12 repelling beads joined by 11 springs into a tree

Classical beads a to l move in three dimensions. Each of the springs ab, bc, bl, cd, cg, ci, cj, ck, de, df, gh has the energy r²/2, and each of the 66 pairs of beads adds −ln r, r being their distance. Springs can cross. Enclose the lowest energy E₀.

Bounds are rounded outwards (lower ones down, upper ones up), the best c down, and energies in other dimensions up. Unless stated otherwise, gaps come from the printed bounds.

For any w > 0, −ln r ≥ m(w) − wr²/2 with m = (1 + ln w)/2, and equality at w = 1/r². Giving each pair a weight w leaves Σ m(w) plus a quadratic form in the positions, with the matrix Ω = L − L(w), where L is the springs' graph Laplacian and L(w) that of the weights. So Ω ⪰ 0 proves E₀ ≥ Σ m(w).

Equal weights. The degrees are 1, 3, 6, 3, 1, 1, 2, 1, 1, 1, 1, 1, and det(λ − L) = λ(λ − 1)⁴(λ² − 4λ + 1)(λ² − 4λ + 2)(λ³ − 10λ² + 21λ − 6). Its lowest nonzero root, 0.2679, must cover the eigenvalue 12w of L(w), so w = 0.02232 (rounded down) and E₀ ≥ −92.48.

Paths. There are 11, 22, 25, 8 pairs at graph distances D = 1, 2, 3, 4. Try w = c/D². By Cauchy–Schwarz a pair's r² is at most D times the sum of r² along a shortest path, so it loads each spring there by c/D, shared equally among such paths. The loads, divided by c, are
bc cd: 1 + 7/2 + 13/3 + 6/4 = 10.3333
cg: 1 + 6/2 + 9/3 + 4/4 = 8
ci cj ck: 1 + 5/2 + 5/3 = 5.1667
ab bl de df: 1 + 2/2 + 5/3 + 3/4 = 4.4167
gh: 1 + 1/2 + 5/3 + 4/4 = 4.1667
Loads up to 1 keep Ω ⪰ 0, so c ≈ 0.09677. The unrounded c gives m ≈ −0.6677, −1.3608, −1.7663, −2.0540 and E₀ ≥ −97.88. Testing Ω directly allows c = 0.1601, for −81.26.

Free weights. E is convex in the Gram matrix of the beads, so its minimum in 11 dimensions is easy to find, and its unrounded distances give the best w, here rounded down.
pairs | D | r | w | m | r in 3D
ab bl de df | 1 | 1.891 | 0.279 | −0.1383 | 1.90
bc cd | 1 | 3.839 | 0.0678 | −0.8456 | 3.88
cg | 1 | 3.071 | 0.106 | −0.6222 | 3.05
ci cj ck | 1 | 1.757 | 0.324 | −0.0635 | 1.63–1.74
gh | 1 | 1.880 | 0.282 | −0.1329 | 1.88
ac ce cf cl | 2 | 5.549 | 0.0324 | −1.2148 | 5.60
al ef | 2 | 1.934 | 0.267 | −0.1603 | 1.92
bd | 2 | 7.043 | 0.0201 | −1.4535 | 7.41
bg dg | 2 | 5.775 | 0.0299 | −1.2549 | 5.60
bi bj bk di dj dk | 2 | 4.236 | 0.0557 | −0.9439 | 3.73–4.34
ch | 2 | 4.951 | 0.0407 | −1.1008 | 4.93
gi gj gk | 2 | 3.553 | 0.0792 | −0.7679 | 3.22–4.68
ij ik jk | 2 | 3.007 | 0.11 | −0.6036 | 2.59–3.43
ad be bf dl | 3 | 8.614 | 0.0134 | −1.6563 | 9.03
ag eg fg gl | 3 | 7.298 | 0.0187 | −1.4896 | 7.12
ai aj ak ei ej ek fi fj fk il jl kl | 3 | 5.835 | 0.0293 | −1.2651 | 5.35–6.22
bh dh | 3 | 7.352 | 0.0184 | −1.4977 | 7.12
hi hj hk | 3 | 5.269 | 0.036 | −1.1621 | 4.91–6.55
ae af el fl | 4 | 10.121 | 0.00976 | −1.8147 | 10.53–10.70
ah eh fh hl | 4 | 8.738 | 0.013 | −1.6714 | 8.47
Ω has the diagonal 0.269, 2.112, 4.616, 2.112, 0.269, 0.269, 1.24, 0.481, 0.112, 0.112, 0.112, 0.269, and exact elimination finds only the positive pivots 0.269, 0.180, 0.641, 1.39, 0.002, 0.002, 0.190, 0.0009, 0.002, 0.001, 0.0007. So E₀ ≥ −71.41. Weights of 14 digits (0.02 s) give −71.32, and with the best of 150 descents in 3D,
−71.32 ≤ E₀ ≤ −70.96.

Relative to the spring energy, which the virial theorem fixes at 33, the gap is 65% with equal weights, 82% with paths, 31% with the best c and 1.1% with free weights. The relaxed optimum spans 7 dimensions (numerically), with Σx² = 125, 55.8, 4.52, 4.52, 1.87, 1.87, 0.661 along its principal axes. The trial has Σx² = 138, 49.6, 9.55. Of the gap, from unrounded values, 0.2% is the quadratic form Ω, and the tangents lose 99.8%, led by the rows of gi (31.1%), hi (18.4%) and ij (16.6%). The best energies found in 1D (−60.03) and in 2D (−70.18) obey the same bound.